A Delsarte–Yudin test of the shortest vectors of the Barnes–Wall lattice as a ground state of 1/(r² + 2) on S¹⁵

N = 4320 classical particles lie on the unit sphere in ℝ¹⁶, and r is the chord between two. The energy E sums 1/(r² + 2) over all 9329040 pairs, and E₀ is its minimum. The candidate is the 4320 shortest vectors of the Barnes–Wall lattice, normalized, which are known to form a spherical 5-design.

Bounds are rounded outwards (lower ones down, upper ones up). Unlike other decimals, differences from a bound (also as percentages) use its printed value, and shares of the slack are rounded so that they add up.

The lattice is integral with minimal norm 4, so the inner products are ±1, ±1/2 (a each), ±1/4 (b each) and 0. The design property gives 2 + a/2 + b/8 = 270 and 2 + a/8 + b/128 = 45, so a = 280 and b = 1024.

With t = x·y = 1 − r²/2, a pair has f(t) = 1/(4 − 2t). The zonal polynomials of S¹⁵ are P₁ = t, P₂ = (16t² − 1)/15, P₃ = (6t³ − t)/5, P₄ = (120t⁴ − 36t² + 1)/85, P₅ = (88t⁵ − 40t³ + 3t)/51, P₆ = (704t⁶ − 440t⁴ + 60t² − 1)/323, P₇ = (4576t⁷ − 3696t⁵ + 770t³ − 35t)/1615, … Decimals are calculated from unrounded values, and then rounded.
t | partners n | f | P₂ | P₃ | P₄ | P₅
−1 | 1 | 1/6 | 1 | −1 | 1 | −1
−1/2 | 280 | 1/5 | 1/5 | −1/20 | −1/170 | 1/68
−1/4 | 1024 | 2/9 | 0 | 1/32 | −5/544 | −9/2176
0 | 1710 | 1/4 | −1/15 | 0 | 1/85 | 0
1/4 | 1024 | 2/7 | 0 | −1/32 | −5/544 | 9/2176
1/2 | 280 | 1/3 | 1/5 | 1/20 | −1/170 | −1/68
So E/N = ½ Σ n f = 69119/126. The candidate's structure factors S_k = 1 + Σ n P_k are S₁ = 0, S₂ = 0, S₃ = 0, S₄ = 0, S₅ = 0, S₆ = 0, S₇ = 0, S₈ = 780/323, so it's a 7-design. Any configuration's S_k are sums of squares, and for h = Σ c_k P_k,
2E/N = 4320c₀ − h(1) + Σ n (f − h) + Σ_(k≥1) c_k S_k.
A bound needs h ≤ f and c₁, c₂, … ≥ 0.

In an ideal 7-design, the 4319 partners would have Σt = −1, Σt² = 269, Σt³ = −1, Σt⁴ = 44, Σt⁵ = −1, Σt⁶ = 41/4, Σt⁷ = −1. Gauss quadrature puts them at the roots of 8420t⁴ + 1700t³ − 2271t² − 255t + 56, that is at −0.5517, −0.226, 0.1161, 0.4597, with weights 195.24, 1569.85, 2073.63, 480.28. Let h touch f nearby. The divided differences of f at −5/9, −5/9, −2/9, −2/9, 1/9, 1/9, 4/9, 4/9 start, order by order, with 9/46, 81/1058, 729/21160, 6561/423200, 59049/7194400, 0.004345217849, 0.002793354332, 0.001795727785.
Newton's products expand as
t + 5/9 = 5/9 + P₁
(t + 5/9)² = 481/1296 + (10/9) P₁ + (15/16) P₂
(t + 5/9)²(t + 2/9) = 443/2916 + (13/18) P₁ + (5/4) P₂ + (5/6) P₃
(t + 5/9)²(t + 2/9)² = 16565/209952 + (329/729) P₁ + (311/288) P₂ + (35/27) P₃ + (17/24) P₄
(t + 5/9)²(t + 2/9)²(t − 1/9) = 36733/1889568 + (7807/52488) P₁ + (3869/7776) P₂ + (2525/2673) P₃ + (221/216) P₄ + (51/88) P₅
(t + 5/9)²(t + 2/9)²(t − 1/9)² = 485435/68024448 + (2291/39366) P₁ + (231823/1026432) P₂ + (12590/24057) P₃ + (4199/5184) P₄ + (17/22) P₅ + (323/704) P₆
(t + 5/9)²(t + 2/9)²(t − 1/9)²(t − 4/9) = 35639/76527504 + (595385/93533616) P₁ + (37739/1154736) P₂ + (799775/6928416) P₃ + (4301/17496) P₄ + (8755/20592) P₅ + (323/792) P₆ + (1615/4576) P₇
So h = 0.2540798469 + 0.1305605831 P₁ + 0.06339236597 P₂ + 0.02933274156 P₃ + 0.01296357708 P₄ + 0.005440233134 P₅ + 0.002013958592 P₆ + 0.0006337631932 P₇. The slack f − h = (43046721/23971740800)(t + 5/9)²(t + 2/9)²(t − 1/9)²(t − 4/9)²/(2 − t) is nonnegative on [−1, 1). Hence E₀/N ≥ (4320c₀ − h(1))/2 ≈ (4320 × 0.2540798469 − 152397/305762)/2, and
548.563260 ≤ E₀/N ≤ 548.563493.

These bounds differ by 0.000233, which is 0.19% of the 0.122 saved over random positions. Of the slack, 39.8% comes from t = −1, 3.4% from t = −1/2, 0.8% from t = −1/4, 12.3% from t = 0, 24.0% from t = 1/4 and 19.7% from t = 1/2.

Lower degrees give 539.8 (degree 1, contacts at −0.0002), 545.5 (degree 2, contacts at −1, 0.062), 548.33 (degree 3, contacts at −0.251, 0.248), 548.489 (degree 4, contacts at −1, −0.189, 0.294), 548.5573 (degree 5, contacts at −0.414, −0.01, 0.395) and 548.5618 (degree 6).